One electron on the bare nuclei of C₅H₁₀ (SMILES CC1(C)CC1)

The 15 nuclei of C₅H₁₀ are fixed by this idealized Z-matrix, in bohr and degrees:
C1
C2 C1 2.85
C3 C2 2.85 C1 114.5
C4 C2 2.85 C1 118 C3 −146
C5 C4 2.85 C2 60 C1 −108
H6 C1 2.05 C2 110.5 C3 60
H7 C1 2.05 C2 110.5 C3 −60
H8 C1 2.05 C2 112 C3 180
H9 C3 2.05 C2 110.5 C1 −60
H10 C3 2.05 C2 112 C1 180
H11 C3 2.05 C2 110.5 C1 60
H12 C4 2.05 C2 118.5 C5 −107
H13 C4 2.05 C2 118.5 C5 107
H14 C5 2.05 C2 118.5 C4 −107
H15 C5 2.05 C2 118.5 C4 107
One nonrelativistic electron in ℝ³ has H = −½Δ − Σ Zᵢ/rᵢ in atomic units. We enclose the deepest levels of this ion, C₅H₁₀³⁹⁺.

Bounds are rounded outwards (lower ones down, upper ones up). Percentages come from the printed numbers.

Near a nucleus Z, the other 14 attract by Φ + U₁ + U₂ + …, where the multipole Uₗ has the angular mean square (Mₗrˡ)²/(2l+1), so M₁ is the field. Its 1s level should be near e = −Z²/2 − Φ. Distances are shown rounded, but all sums use them unrounded.
C1: Φ = 6/2.85 + 6/4.79 + 2×6/4.89 + 3×1/2.05 + 2×1/5.29 + 1/6.58 + 2×1/6.61 + 2×1/5.22 ≈ 8.492, so e ≈ −26.492. The fields, 0.74 from C2, 0.26 from C3, 0.25 from C4, 0.25 from C5 and 10 more, combine to M₁ = 1.29; M₂ = 0.257 and M₃ = 0.201.
C2: Φ = 4×6/2.85 + 4×1/4.05 + 2×1/4.09 + 4×1/4.23 ≈ 10.843, so e ≈ −28.843. The fields, 0.74 from C1, 0.74 from C3, 0.74 from C4, 0.74 from C5 and 10 more, combine to M₁ = 0.466; M₂ = 0.384 and M₃ = 0.258.
C3: Φ = 6/4.79 + 6/2.85 + 6/4.89 + 6/4.87 + 2×1/5.29 + 1/6.58 + 3×1/2.05 + 1/5.22 + 1/6.62 + 1/6.60 + 1/5.20 ≈ 8.495, so e ≈ −26.495. The fields, 0.74 from C2, 0.26 from C1, 0.25 from C5, 0.25 from C4 and 10 more, combine to M₁ = 1.29; M₂ = 0.257 and M₃ = 0.201.
C4: Φ = 2×6/4.89 + 2×6/2.85 + 2×1/5.78 + 2×1/6.54 + 2×1/5.16 + 2×1/2.05 + 2×1/4.21 ≈ 9.156, so e ≈ −27.156. The fields, 0.74 from C2, 0.74 from C5, 0.25 from C1, 0.25 from C3 and 10 more, combine to M₁ = 1.57; M₂ = 0.340 and M₃ = 0.190.
C5: Φ = 6/4.89 + 2×6/2.85 + 6/4.87 + 1/6.55 + 1/5.77 + 1/5.17 + 1/6.54 + 1/5.14 + 1/5.76 + 2×1/4.21 + 2×1/2.05 ≈ 9.161, so e ≈ −27.161. The fields, 0.74 from C2, 0.74 from C4, 0.25 from C3, 0.25 from C1 and 10 more, combine to M₁ = 1.57; M₂ = 0.340 and M₃ = 0.190.

Cutting space into disjoint balls and their exterior, with Neumann conditions, lowers every level. For a nucleus alone in a ball of radius d, the slopes of hydrogen's regular s and p solutions at Zd give floors, in units of Z²: C (d = 0.9) has its first two levels above −0.504×36 and −0.183×36; H (d = 0.6) has no level under −2.557. In C2's ball the others attract by at most Σ Z/(distance − 0.9) ≈ 4×6/1.95 + 4×1/3.15 + 2×1/3.19 + 4×1/3.33, which rounds up to 15.5. The exterior's potential is harmonic, so it is lowest on some ball's surface. For each ball, here are that attraction, the floors under its first two levels, and the floor under the potential on its surface.
ball | others | first | second | surface
C1, C3 | 11.7 | −29.9 | −18.3 | −18.4
C2 | 15.5 | −33.7 | −22.1 | −22.2
C4, C5 | 12.8 | −31.0 | −19.4 | −19.5
H12 (the worst H) | 11.6 | −14.2 | – | −13.3
So at most 5 levels lie under ρ = −22.2, set by C2's surface, and the ground energy is at least −33.7, against −800 for the united atom.

With that count, Temple's lower bound lies about σ²/(−22.2 − e) under the energy of a trial function with variance σ². A plain 1s has σ² ≈ M₁²/Z² + 9M₂²/2Z⁴ + 45M₃²/Z⁶. The factor 1 + Σ Uₗ(1/(lZ²) + r/((l+1)Z)), over l ≤ L, cancels those multipoles and gains about 9M₁²/4Z⁴ + 15M₂²/2Z⁶ + 525M₃²/8Z⁸.
C1: σ² ≈ 1.29²/36 + 0.257²/288 + 0.201²/1037 ≈ 0.046, and with every remainder bounded it is at most 0.047, costing 0.047/4.29 = 0.011. Polarizing gains 0.0029 + 1.1×10⁻⁵ + 1.6×10⁻⁶, and leaves σ² ≤ 0.00055, 0.00015, 9.2×10⁻⁵ for L = 1, 2, 3.
C2: σ² ≈ 0.466²/36 + 0.384²/288 + 0.258²/1037 ≈ 0.0066, and with every remainder bounded it is at most 0.0067, costing 0.0067/6.64 = 0.0010. Polarizing gains 0.00038 + 2.4×10⁻⁵ + 2.6×10⁻⁶, and leaves σ² ≤ 0.00063, 7.7×10⁻⁵, 4.8×10⁻⁶ for L = 1, 2, 3.
C3: σ² ≈ 1.29²/36 + 0.257²/288 + 0.201²/1037 ≈ 0.046, and with every remainder bounded it is at most 0.047, costing 0.047/4.30 = 0.011. Polarizing gains 0.0029 + 1.1×10⁻⁵ + 1.6×10⁻⁶, and leaves σ² ≤ 0.00055, 0.00015, 9.2×10⁻⁵ for L = 1, 2, 3.
C4: σ² ≈ 1.57²/36 + 0.340²/288 + 0.190²/1037 ≈ 0.069, and with every remainder bounded it is at most 0.070, costing 0.070/4.96 = 0.014. Polarizing gains 0.0043 + 1.9×10⁻⁵ + 1.4×10⁻⁶, and leaves σ² ≤ 0.00094, 0.00022, 0.00017 for L = 1, 2, 3.
C5: σ² ≈ 1.57²/36 + 0.340²/288 + 0.190²/1037 ≈ 0.069, and with every remainder bounded it is at most 0.070, costing 0.070/4.96 = 0.014. Polarizing gains 0.0043 + 1.9×10⁻⁵ + 1.4×10⁻⁶, and leaves σ² ≤ 0.00094, 0.00022, 0.00017 for L = 1, 2, 3.

Lehmann's method treats the 5 functions together: if (H−λ)(H−ρ) is negative on the span of m of them, m levels lie between λ and ρ. Terms between sites are bounded by Cauchy–Schwarz. This and Ritz's upper bounds take 0.7 s of interval arithmetic. The table has each level's enclosure without polarization, its widths before rounding as L grows, and the best enclosure.
level | near | L=0 | widths at L=1, 2, 3 | best | width/Φ
1 | C2 | [−28.8441, −28.8430] | 9×10⁻⁵, 1×10⁻⁵, 8×10⁻⁷ | [−28.8434708, −28.8434699] | 8×10⁻⁶%
2 | C5 | [−27.175, −27.160] | 0.0002, 0.0001, 0.0001 | [−27.1651, −27.1649] | 0.002%
3 | C4 | [−27.170, −27.155] | 0.0002, 0.0001, 0.0001 | [−27.16038, −27.16028] | 0.001%
4 | C3 | [−26.507, −26.495] | 0.0001, 3×10⁻⁵, 2×10⁻⁵ | [−26.49832, −26.49829] | 0.0004%
5 | C1 | [−26.503, −26.491] | 0.0001, 3×10⁻⁵, 2×10⁻⁵ | [−26.49452, −26.49449] | 0.0004%

Only the rounding of the Z-matrix makes Φ differ within {C1, C3} and {C4, C5}, which symmetry would make equivalent. The C levels spread over at least 2.34, from C2 up to C1. To more digits C5's e is in [−27.1606015, −27.1606014], so level 2 lies between 0.00429 and 0.00450 below it. The balls' −33.7 was 17% too low.